Exactly solvable pieces for the mixed-spin (1/2, 3/2) Heisenberg model on the pendant-spin CdSO₄ net, J = (3/4, 1/2, 1)

Spins 1/2 (A sites) and 3/2 (B sites) sit on the infinite CdSO₄ net with one extra site hanging from every site. Its 3D cell has four sites (A1, A2, B1, B2), and A1(1,0,0) is A1 shifted by (1,0,0) cells. Each cell's six bonds form three symmetry classes:
class 1, J₁ = 3/4: A1–A1(1,0,0), A2–A2(0,1,0) (making chains)
class 2, J₂ = 1/2: A1–A2, A1–A2(0,0,1) (making chains)
class 3, J₃ = 1: A1–B2, A2–B1 (to the pendant sites, making dimers)
H = Σ J Sᵢ·Sⱼ counts each bond once, with ħ = 1. Bound the ground-state energy per site, e.

Decimal bounds are rounded outwards (lower ones down, upper ones up). Gaps and percentages come from the printed numbers.

Let cₖ be the mean of ⟨S·S⟩ over class k. The classes have 1/2, 1/2 and 1/2 bonds per site, so e = (3/8)c₁ + (1/4)c₂ + (1/2)c₃. An operator inequality on a small piece, averaged over its symmetry copies, constrains c₁, c₂ and c₃ in any state. Minimizing e under such constraints gives a lower bound. A piece's sites are numbered as listed, and a sum of spins shares its letter with its quantum number.

Single bonds allow −3/4 ≤ c₁, c₂ ≤ 1/4 for spins 1/2 and 1/2 and −5/4 ≤ c₃ ≤ 3/4 for spins 1/2 and 3/2, so e ≥ −35/32, with the optimum c = (−3/4, −3/4, −5/4).

Stars.
(a) On the two-arm star {A1, A1(1,0,0), B2}, K = S₂+S₃ and T = S₁+K give S₁·K = (1/2)T(T+1) − (1/2)K(K+1) − 3/8, with minimum −3/2 at (K, T) = (2, 3/2) (next −1 at (1, 1/2), then 1/2 at (1, 3/2)). Its bonds 1–2 (class 1) and 1–3 (class 3) give c₁ + c₃ ≥ −3/2, which the last optimum's −2 violates.
(b) On the three-arm star {A1, A2, A2(0,0,1), B2}, K = S₂+S₃+S₄ and T = S₁+K give S₁·K = (1/2)T(T+1) − (1/2)K(K+1) − 3/8, with minimum −7/4 at (K, T) = (5/2, 2) (next −5/4 at (3/2, 1), then −3/4 at (1/2, 0)). Its bonds 1–2, 1–3 (class 2) and 1–4 (class 3) give 2c₂ + c₃ ≥ −7/4, which the last optimum's −11/4 violates.
By (a) and (b), e = (3/8)(c₁ + c₃) + (1/8)(2c₂ + c₃) ≥ −9/16 − 7/32 = −25/32, now at c = (−1/4, −1/4, −5/4).

Trial states give upper bounds.
Put A2 and B2 down and A1 and B1 up, reversing with each step along the first or second axis. Then 2 of 2, 2 of 2 and 2 of 2 bonds are antiparallel, so c = (−1/4, −1/4, −3/4) and e ≤ −17/32 = −0.53125.
On each antiparallel bond of class 3, with i up and j down, now apply exp(−2iθ SˣᵢSʸⱼ), and write s = sin θ, u = cos θ. These gates commute, and a partner of spin S shortens a site's mean spin by u^(2S). Summing 2S over a site's partners gives m = 3 (A1, A2) and 1 (B1, B2). With g = uᵐ⁻¹, a gated bond's ⟨S·S⟩ is multiplied by gᵢgⱼ + s(gᵢ + gⱼ), and any other's by u^(2S) for each partner that its ends don't share:
  c₁ = −(1/4)u⁶
  c₂ = −(1/4)u⁶
  c₃ = −(3/4)u² − (3/4)s − (3/4)su²
At s = 0.4, c ≈ (−0.1482, −0.1482, −1.182) and e ≤ −0.6836.
Or isolate the bonds {A1, B2} and {A2, B1}, repeated in every cell. Rotation-averaged ground states make all other bonds vanish. So e ≤ (−2 × 5/4)/4 = −5/8 = −0.625.

Each row keeps the pieces above it, except in the last column. Gaps run from the exact fractions above to the −0.6836 of the gated state, relative to its magnitude.
pieces added | inequalities kept for these pieces (the strongest for each left side) | e ≥ | gap | e ≥ from these and single bonds
single bonds | 6 | −1.0938 | 60% | −1.0938
stars | 13 | −0.7813 | 14% | −0.7813
Of the inequalities kept in all rows together, eleven aren't printed above, as no bound in the table needs them.

So −0.7813 ≤ e ≤ −0.6836. The gated state leaves slack 0.1698 in (a) and 0.2716 in (b). Multiplied by 3/8 and 1/8, that is 65% and 35% of the gap of 0.0977. With e ≤ −0.6836, the inequalities above force c₁ ≤ 0.011; −0.631 ≤ c₂ ≤ 0.141; c₃ ≤ −0.489.